Supersymmetric fermions on a graph of six sites and eleven bonds

Spinless fermions may not occupy both ends of a bond, and the bonds are 1–2, 1–3, 1–4, 1–5, 2–4, 2–6, 3–4, 3–5, 3–6, 4–5, 5–6. Pᵢ projects on the states with all neighbours of i empty, and H = Σᵢ λᵢ²Pᵢ + Σ λᵢλⱼ(Pᵢc†ᵢcⱼPⱼ + h.c.), the second sum over bonds. Find the lowest eigenvalue E₀, and the particle numbers N at which it occurs, for
  (a) λ = (1, 3, 1, 1, 1, 3)
  (b) λ = (1, 1, 1, 1, 1, 1)
  (c) λ = (3, 1, 3, 3, 3, 1)
  (d) λ = (1, 1, 2, 2, 1, 1)

(a) Q = Σ λᵢcᵢPᵢ has Q² = 0 and QQ† + Q†Q = H. So H ≥ 0, and Q pairs every state of positive energy with one of the other parity. Counting configurations by N gives Witten's index 1 − 6 + 4 = −1, so E₀ = 0. With kets listing the occupied sites, created in ascending order, Q|i⟩ = λᵢ|∅⟩ and
  Q|16⟩ = −3|1⟩ + |6⟩; Q|23⟩ = −|2⟩ + 3|3⟩; Q|25⟩ = −|2⟩ + 3|5⟩; Q|46⟩ = −3|4⟩ + |6⟩
On N = 1 to 2, Q has the ranks 1, 4, whatever the λ, as rescaling each ket by the product of its λᵢ shows. A sector has as many zero-energy states as configurations, minus the ranks of Q into it and out of it. At N = 1 the number of zero-energy states is 6 − 1 − 4 = 1, namely |1⟩ − 3|2⟩ − |3⟩ + |4⟩ − |5⟩ + 3|6⟩. On that state Q gives the coefficients 1 − 9 − 1 + 1 − 1 + 9 on |∅⟩, and Q† gives −3 + 3 on |16⟩, 3 − 3 on |23⟩, 3 − 3 on |25⟩, −3 + 3 on |46⟩. All these sums vanish. So E₀ = 0, and it occurs only at N = 1.

(b) Now
  Q|16⟩ = −|1⟩ + |6⟩; Q|23⟩ = −|2⟩ + |3⟩; Q|25⟩ = −|2⟩ + |5⟩; Q|46⟩ = −|4⟩ + |6⟩
On N = 1 to 2, Q has the ranks 1, 4. At N = 1 the number of zero-energy states is 6 − 1 − 4 = 1, namely |1⟩ − |2⟩ − |3⟩ + |4⟩ − |5⟩ + |6⟩. On that state Q gives the coefficients 1 − 1 − 1 + 1 − 1 + 1 on |∅⟩, and Q† gives −1 + 1 on |16⟩, 1 − 1 on |23⟩, 1 − 1 on |25⟩, −1 + 1 on |46⟩. All these sums vanish. So E₀ = 0, and it occurs only at N = 1.

(c) Now
  Q|16⟩ = −|1⟩ + 3|6⟩; Q|23⟩ = −3|2⟩ + |3⟩; Q|25⟩ = −3|2⟩ + |5⟩; Q|46⟩ = −|4⟩ + 3|6⟩
On N = 1 to 2, Q has the ranks 1, 4. At N = 1 the number of zero-energy states is 6 − 1 − 4 = 1, namely 3|1⟩ − |2⟩ − 3|3⟩ + 3|4⟩ − 3|5⟩ + |6⟩. On that state Q gives the coefficients 9 − 1 − 9 + 9 − 9 + 1 on |∅⟩, and Q† gives −3 + 3 on |16⟩, 3 − 3 on |23⟩, 3 − 3 on |25⟩, −3 + 3 on |46⟩. All these sums vanish. So E₀ = 0, and it occurs only at N = 1.

(d) Now
  Q|16⟩ = −|1⟩ + |6⟩; Q|23⟩ = −2|2⟩ + |3⟩; Q|25⟩ = −|2⟩ + |5⟩; Q|46⟩ = −|4⟩ + 2|6⟩
On N = 1 to 2, Q has the ranks 1, 4. At N = 1 the number of zero-energy states is 6 − 1 − 4 = 1, namely |1⟩ − |2⟩ − 2|3⟩ + 2|4⟩ − |5⟩ + |6⟩. On that state Q gives the coefficients 1 − 1 − 4 + 4 − 1 + 1 on |∅⟩, and Q† gives −1 + 1 on |16⟩, 2 − 2 on |23⟩, 1 − 1 on |25⟩, −2 + 2 on |46⟩. All these sums vanish. So E₀ = 0, and it occurs only at N = 1.